Free energy of a spin-1 Heisenberg cluster of five sites

Quantum spins a, b, c, d, e of size 1 have H = ΣJ S·S′ = −(a·c + a·e + b·c + b·e + c·e) + a·d + b·d. With ħ and Boltzmann's constant 1, bound F = −T ln Z at T = 2.

Bounds are rounded outwards (lower ones down, upper ones up), and the gaps between them come from the printed numbers.

There are 3⁵ = 243 states. With X = S(S + 1) = 2, the means mₙ of Hⁿ over them are m₁ = 0, m₂ = ΣJ²XX′/3 = (5×2² + 2×2²)/3 = 28/3 and, with two triangles, ace and bce, m₃ = (2/3)ΣΠ(JX) − ΣJ³XX′/6 = (2/3)(−2×8) − (−12)/6 = −26/3. Exact integer traces give the next ones as 2264/9, −1850/3, 89792/9, −3158918/81.

Adding angular momenta, −c·(a + b + e) ≥ −3, d·(a + b) ≥ −3 and −e·(a + b) ≥ −2, so H ≥ −8. Likewise −(a·c + a·e + c·e) ≤ 3, d·(a + b) ≤ 2 and −b·(c + e) ≤ 3, so H ≤ 8.

Z/243 is the mean over the spectrum of φ(x) = exp(−(1/2)x), whose derivatives alternate in sign. A Gauss, Radau or Lobatto rule replaces the spectrum by a few weighted nodes with the same first K moments. It fixes none, one or both of those two ends as nodes, and the others are the roots of an orthogonal polynomial. By Hermite's remainder it overestimates Z if it has a node at −8, and otherwise underestimates it.
K = 2: Radau gives (7/55) φ(−8) + (48/55) φ(7/6) ≈ 6.949 + 0.487, so F ≥ −14.999.
   Radau gives (48/55) φ(−7/6) + (7/55) φ(8) ≈ 1.564 + 0.002, so F ≤ −11.883.
K = 3: Lobatto gives (163/2007) φ(−8) + 0.8545 φ(13/82) + (124/1929) φ(8) ≈ 4.434 + 0.789 + 0.001, so F ≥ −14.293.
   Gauss, from the roots of 42x² + 39x − 392, gives 0.42488 φ(−3.5544) + 0.57512 φ(2.6258) ≈ 2.512 + 0.155, so F ≤ −12.948.
K = 4: Radau, from the roots of 2976x² − 5682x − 17923, gives 0.045198 φ(−8) + 0.581818 φ(−1.67858) + 0.3730 φ(3.588) ≈ 2.4677 + 1.3467 + 0.0620, so F ≥ −13.696.
   Radau, from the roots of 3912x² + 12078x − 26659, gives 0.27851 φ(−4.5765) + 0.69073 φ(1.4891) + 0.030759 φ(8) ≈ 2.745 + 0.328 + 0.001, so F ≤ −13.232.
K = 5: Lobatto, from the roots of 76251x² − 1590x − 482051, gives 0.03560 φ(−8) + 0.44558 φ(−2.504) + 0.50227 φ(2.525) + 0.016551 φ(8) ≈ 1.944 + 1.558 + 0.142 + 0.0003, so F ≥ −13.573.
   Gauss, from the roots of 177x³ + 342x² − 4453x − 1658, gives 0.13597 φ(−5.9167) + 0.62657 φ(−0.3641) + 0.23746 φ(4.349) ≈ 2.6196 + 0.7517 + 0.0270, so F ≤ −13.432.
K = 6: Radau, from the roots of x³ − 1.96992x² − 17.7080x + 14.1334, gives 0.026788 φ(−8) + 0.25578 φ(−3.753) + 0.56766 φ(0.7588) + 0.14977 φ(4.964) ≈ 1.463 + 1.670 + 0.388 + 0.013, so F ≥ −13.511.
   Radau, from the roots of x³ + 4.303x² − 17.84x − 25.52, gives 0.09626 φ(−6.454) + 0.5394 φ(−1.185) + 0.3547 φ(3.336) + 0.009644 φ(8) ≈ 2.426 + 0.976 + 0.067 + 0.0002, so F ≤ −13.473.

Twenty traces took 0.02 s. Gaps are relative to −T ln 243 − F, which is 2.51 at the last row's midpoint, and K = 11 is skipped.
K | F ≥ | F ≤ | gap
6 | −13.511 | −13.473 | 1.5%
7 | −13.5010 | −13.4927 | 0.33%
8 | −13.4969 | −13.4951 | 0.072%
9 | −13.49630 | −13.49598 | 0.013%
10 | −13.496110 | −13.496061 | 0.0020%
12 | −13.49608746 | −13.49608658 | 3.5×10⁻⁵%
For the lower bound at K = 6, the bond-by-bond floor −9 gives −13.526, and the floor −7.67 from a certified diagonalization gives −13.506.

The susceptibility has χT = tr M²e^(−H/T)/Z, with M = ΣSᶻ. The same rules bound that trace, on the spectrum weighted by M², and it is divided by the opposite bound on Z. The mean of M² over all states is ΣX/3 = 10/3, that of M²H is (2/9)ΣJXX′ = −8/3, and higher powers of H give 916/27, −2348/27, 75028/81, −36004/9. With K = 12:
T | F ≥ | F ≤ | χT ≥ | χT ≤
8 | −44.550 | −44.549 | 3.681 | 3.682
4 | −23.215 | −23.214 | 4.021 | 4.022
2 | −13.497 | −13.496 | 4.439 | 4.440
1 | −9.860 | −9.859 | 4.354 | 4.358
1/2 | −8.67 | −8.64 | 3.93 | 4.20